Certifying the spin gap of uracil in the Hubbard model

The molecule is C₄H₄N₂O₂, with the SMILES O=C1C=CNC(=O)N1. Its eight heavy atoms, numbered in that order, have one π orbital each, and the eight bonds are 1–2–…–7, 2–8 and 6–8. The Hamiltonian is H = −t Σ hᵢⱼ + Σ εᵢnᵢ + U Σ nᵢ↑nᵢ↓, where hᵢⱼ = Σσ (c†ᵢσ cⱼσ + h.c.) hops along a bond. Here t = 1 and U = 2, so energies are in units of t. The site energy εᵢ is −1 on oxygens 1 and 7, −2.5 on nitrogens 5 and 8, and 0 elsewhere.

For 10 π electrons in this finite lattice model, E(S) is the lowest energy with total spin S. Which spin lies lowest, and by how much?

Bounds are rounded outwards (lower ones down, upper ones up). Gaps and percentages come from the rounded numbers.

The Hückel levels are −3.5099, −2.8844, −1.7647, −1.3096, −0.8455, 0.6024, 0.9833 and 1.7284, so 10 free electrons close a shell below a gap of 1.4479. Atom by atom, the frontier orbitals are (0.53, −0.08, −0.63, −0.45, 0.25, 0.04, −0.24, 0.03) at −0.8455 and (0.34, −0.55, −0.21, 0.67, −0.20, −0.06, 0.04, 0.20) at 0.6024.

S | multiplets | free electrons | E(S) ≤ (numerical eigenvector)
0 | 1,176 | −20.63 | −14.009
1 | 1,512 | −19.18 | −13.079
2 | 420 | −16.89 | −11.674
3 | 28 | −13.39 | −9.394

The trial states suggest Δ = E(1) − E(0) ≈ 0.930, but a positive lower bound on Δ needs a lower bound on E(1) above −14.009. We minimize ⟨H⟩ over moments for which ⟨A†B⟩ is a positive semidefinite matrix, and verify the dual solution in interval arithmetic. The sector enters as ⟨A†Z⟩ = 0 for Z = Σnᵢ − 10 and the total Sᶻ − S and S⁺, which annihilate a multiplet's top state. Rung 0 draws A and B from 1, cᵢσ, nᵢ, nᵢ↑nᵢ↓, cᵢ↑cᵢ↓ and the spins Sᵢ, and each later rung adds a family, all together with adjoints, spin-rotated images and i ↔ j.

rung | added | moments | seconds | E(0) ≥ | E(1) ≥ | Δ ≥ | Δ ≤
0 | – | 212 and 388 | 0.2 | −16.015 | −14.829 | −0.820 | 2.936
1 | nᵢ↓cᵢ↑ on the 8 atoms | 296 and 556 | 0.3 | −14.143 | −13.371 | 0.638 | 1.064
2 | Sᶻᵢcⱼ↑ + S⁻ᵢcⱼ↓ on the 8 bonds | 590 and 1174 | 1.6 | −14.058 | −13.176 | 0.833 | 0.979
3 | Sᶻᵢcₖ↑ + S⁻ᵢcₖ↓ on the 10 pairs i, k two bonds apart | 1189 and 2543 | 11 | −14.036 | −13.150 | 0.859 | 0.957
4 | c†ⱼ↓cᵢ↑cᵢ↓ on the 8 bonds | 1795 and 3827 | 28 | −14.031 | −13.132 | 0.877 | 0.952
5 | c†ᵢσ cⱼσ′ and cᵢσ cⱼσ′ on the 8 bonds | 2015 and 4441 | 41 | −14.025 | −13.116 | 0.893 | 0.946

Rung 1 is the first to prove Δ > 0, and the last bracket is 5.7% as wide as the expected gap. For the other spins, rung 0 without the condition on S⁺ gives E(S) ≥ −12.858 for all S ≥ 2. So the ground state is a singlet, and these bounds put every other spin at least 0.893 higher. Here the sectors are small enough for verified Cholesky factorizations of H − E. With the numerical eigenvectors they give −14.0095 ≤ E(0) ≤ −14.0094 and −13.0797 ≤ E(1) ≤ −13.0796, so 0.9297 ≤ Δ ≤ 0.9299. The differences of each rung's two lower bounds, 0.772, 0.882, 0.886, 0.899 and 0.909 from rung 1 on, are only estimates. At rung 2, a rotation-invariant mixture with only ⟨S²⟩ ≥ 2 has 590 moments and gives E(1) ≥ −14.058, a loss of 0.882. Keeping Sᶻ = 1 but dropping the condition on S⁺ gives −13.176, with no loss at these digits.

Some uncertified moments at rung 5, beside the trial states', are:

moment | S = 0, optimum | S = 0, trial | S = 1, optimum | S = 1, trial
⟨Sᶻ₁⟩ | 0.000 | 0.000 | 0.294 | 0.312
⟨Sᶻ₂⟩ | 0.000 | 0.000 | 0.073 | 0.070
⟨Sᶻ₃⟩ | 0.000 | 0.000 | 0.180 | 0.184
⟨Sᶻ₄⟩ | 0.000 | 0.000 | 0.332 | 0.353
⟨Sᶻ₅⟩ | 0.000 | 0.000 | 0.050 | 0.051
⟨Sᶻ₆⟩ | 0.000 | 0.000 | 0.012 | −0.001
⟨Sᶻ₇⟩ | 0.000 | 0.000 | 0.037 | 0.012
⟨Sᶻ₈⟩ | 0.000 | 0.000 | 0.021 | 0.019
⟨h₁₂⟩ | 1.468 | 1.477 | 0.973 | 0.956
⟨h₂₃⟩ | 0.883 | 0.874 | 1.235 | 1.278
⟨h₂₈⟩ | 0.756 | 0.754 | 0.635 | 0.612
⟨h₃₄⟩ | 1.532 | 1.545 | 0.715 | 0.666
⟨h₄₅⟩ | 0.773 | 0.765 | 0.701 | 0.678
⟨h₅₆⟩ | 0.797 | 0.793 | 0.817 | 0.804
⟨h₆₇⟩ | 1.512 | 1.518 | 1.450 | 1.510
⟨h₆₈⟩ | 0.782 | 0.780 | 0.770 | 0.768
electrons per orbital at −1.3096 | 1.947 | 1.950 | 1.882 | 1.916
electrons per orbital at −0.8455 | 1.903 | 1.908 | 1.115 | 1.080
electrons per orbital at 0.6024 | 0.121 | 0.114 | 0.933 | 0.971
electrons per orbital at 0.9833 | 0.080 | 0.076 | 0.126 | 0.085